(s + p)⊗t₁ᵤ pseudo-Jahn–Teller model with a state-dependent frequency: lowest level of a sector

A level |s⟩ (σz = −1) and three degenerate levels |i⟩ (σz = +1) are mixed by three degenerate vibrations aᵢ. Their number of quanta, N = Σaᵢ†aᵢ, has no cut-off, and in units of one quantum
H = N + σz − 0.25σzN + 0.2Σᵢ(|s⟩⟨i| + |i⟩⟨s|)(aᵢ + aᵢ†).
Enclose the lowest energy E among the states that H connects to |s⟩ with no quanta.

Bounds are rounded outwards (lower ones down, upper ones up). Gaps, misses and percentage errors come from the printed numbers.

Rotations and reflections leave one state for each N: (Σaᵢ†²)ʲ on the starting state for N = 2j, and Σaᵢ†|i⟩⟨s| on that for N = 2j+1. Raising an |s⟩ state gives Σaᵢaᵢ† = N + 3 as the squared norm, and lowering it gives N. In this chain d(n) = ⟨n|H|n⟩ and β(n) = ⟨n−1|H|n⟩², counting sites from 0.
d(2j) = 2j − 1 + 0.25(2j) = 2.5j − 1, β(2j) = 0.04(2j).
d(2j+1) = (2j+1) + 1 − 0.25(2j+1) = 1.5j + 1.75, β(2j+1) = 0.04(2j+3).
Thus d = −1, 1.75, 1.5, 3.25, 4, 4.75, 6.5, 6.25, … and β = 0, 0.12, 0.08, 0.2, 0.16, 0.28, 0.24, 0.36, ….

For any weight q > 0, a link can lower the energy by at most qψ(n)² + (β/q)ψ(n−1)², by a completed square. So H ≥ diag R, with R(n) = d(n) − q(n) − β(n+1)/q(n+1) and q(0) = 0. The weights q(2j) = 0.64(2j) and q(2j+1) = 0.64(2j+3) give
R(2j) = 2.5j − 1 − 0.64(2j) − 0.0625 = 1.22j − 1.0625,
R(2j+1) = 1.5j + 1.75 − 0.64(2j+3) − 0.0625 = 0.22j − 0.2325.
So R = −1.0625, −0.2325, 0.1575, −0.0125, 1.3775, … and E ≥ R(0) = −1.0625.

Now keep sites 0 to 3 exact. Beyond site 3, R(n) ≥ R(5) = 0.2075 ≥ x = −1.0436, so there the pivots of H − x, eliminated inwards by p(n) = d(n) − x − β(n+1)/p(n+1), are at least q(n). From q(4) = 2.56, rounding down:
p(3): 4.2936 − 0.16/2.56 → 4.2311
p(2): 2.5436 − 0.2/4.2311 → 2.4963
p(1): 2.7936 − 0.08/2.4963 → 2.7615
p(0): 0.0436 − 0.12/2.7615 → 0.0001
All are positive, so E ≥ −1.0436. The state ψ = (100, −13, 1) has Σψ² = 10170 and Σdψ² = −10000 + 295.75 + 1.5 = −9702.75, and the links subtract 2(1300√0.12 + 13√0.08) ≥ 908, so ⟨H⟩ ≤ (−9702.75 − 908)/10170 ≤ −1.0433.

The coupling lowers the level by S = d(0) − E ≈ 0.0435. Each row is a separate certificate, whose pivots keep more digits than the worked ones.
last site kept | lower (pivots) | upper (chain cut there) | gap/S | time
1 | −1.04394 | −1.04296 | 0.023 | 3 ms
2 | −1.043460 | −1.043446 | 3.2e-4 | 3 ms
3 | −1.04345611 | −1.04345596 | 3.4e-6 | 3 ms
4 | −1.0434560375 | −1.0434560366 | 2.1e-8 | 3 ms

The bound −1.0625 misses by 44% of S, of which 69% is ⟨R⟩ − R(0) and 31% the dropped squares. Uncertified, ⟨N⟩ ≈ 0.0159 and ⟨σz⟩ ≈ −0.969.

Second-order perturbation theory about site 0 gives −1 − 0.12/2.75 ≈ −1.04363636, which is too low by 0.41% of S. Fourth order adds (0.12/2.75²)(0.12/2.75 − 0.08/2.5) ≈ 0.00018464, and the sum, −1.04345172, is too high by 0.0099% of S.

With the couplings scaled by λ, new round weights, and the miss and S taken from each row's upper bound:
λ | bound from the least R | E | its miss/S
0.25 | −1.00400 | [−1.00273, −1.00272] | 47%
0.5 | −1.01600 | [−1.01090, −1.01089] | 47%
1.5 | −1.1200 | [−1.0973, −1.0972] | 23%
2 | −1.2500 | [−1.1719, −1.1718] | 46%
3 | −1.4800 | [−1.3805, −1.3804] | 26%